Three biased qubits on a chain with antisymmetric exchange, and one mode with bond coupling

With Pauli matrices X, Y, Z and an untruncated oscillator a, in units of a's quantum,
H = 0.25(X₁ + X₂ + X₃) + 0.5(Z₁ + Z₂ + Z₃) − 0.25(X₁Z₂ − Z₁X₂ + X₂Z₃ − Z₂X₃) + a†a + 0.2(X₁Z₂ − Z₁X₂ − X₂Z₃ + Z₂X₃)(a + a†).
Bound the ground energy E from below, by sums of squares and by constraints on the ground state's moments.

Bounds are rounded outwards (lower ones down, upper ones up). Gaps and percentages come from the printed numbers.

H is real. A Ritz state with up to 6 quanta gives E ≤ −1.90893173, which is S ≈ 0.116 below the uncoupled level at −1.793. Dropping the square A†A with A = 0.2(X₁Z₂ − Z₁X₂ − X₂Z₃ + Z₂X₃) + a leaves −0.16 + 0.25(X₁ + X₂ + X₃) + 0.5(Z₁ + Z₂ + Z₃) − 0.25(X₁Z₂ − Z₁X₂ + X₂Z₃ − Z₂X₃) + 0.08(Y₁Y₂ − X₁X₃ − Z₁Z₃ + Y₂Y₃), so E ≥ −2.0268, a gap of 1.0 S.

Any other squares A†A may be dropped too, if what remains acts on the qubits alone. Letting A combine a, a† and qubit operators of the same symmetry gives −1.9136, closing 96% of that gap. Further terms in A, the best pair first, with the runners-up in brackets:
Z₁Z₂a and Z₁Z₂a†: −1.90937, 99.6% closed (in their place, the pair with Z₁Z₂Z₃a would reach about −1.90940 and that with Z₂Z₃a −1.90951).

Allowing every A that is linear in the oscillator is the same as minimizing ⟨H⟩ over moments of degree 2 with all ⟨A†A⟩ ≥ 0, and gives −1.90893176. An eigenstate also has ⟨[H, O]⟩ = 0.
A ground state has ⟨O†[H, O]⟩ ≥ 0 as well, since O cannot lower its energy. One case limits the fourth moment:
O = a²: ⟨0.4(X₁Z₂a†²a − Z₁X₂a†²a − X₂Z₃a†²a + Z₂X₃a†²a) + 2a†²a²⟩ ≤ 0.

With O running over the products whose commutator fits the degree, and ⟨Oᵢ†[H, Oⱼ]⟩ a positive matrix, these constraints leave the bound at −1.90893176, a gap of 2.6e-7 S, both at degree 2 (199 moments, 0.3 s) and at degree 4 (491 moments, 7 s). The solver's residuals are bounded with the ground state's ‖aᵏψ‖ ≤ 0.8ᵏ, which follows from taking those powers for O. Maximizing ⟨H⟩ under all the constraints gives E ≤ −1.9089316 with no trial state.

With ⟨H⟩ held below the Ritz bound, the squares and commutators of degree 4, with the limits on fourth moments, enclose these moments of the equal mixture of ground states:
moment | optimum with squares of degree 2 (uncertified) | proved
⟨X₁⟩ | −0.725 | [−0.7248, −0.7247]
⟨Z₁⟩ | −0.639 | [−0.6388, −0.6387]
⟨X₂⟩ | −0.405 | [−0.4053, −0.4052]
⟨Z₂⟩ | −0.811 | [−0.8106, −0.8105]
⟨X₃⟩ | −0.076 | [−0.0762, −0.0761]
⟨Z₃⟩ | −0.963 | [−0.9631, −0.9630]
⟨X₁Z₂⟩ | 0.619 | [0.6188, 0.6189]
⟨Z₁X₂⟩ | 0.181 | [0.1806, 0.1807]
⟨X₂Z₃⟩ | 0.421 | [0.4214, 0.4215]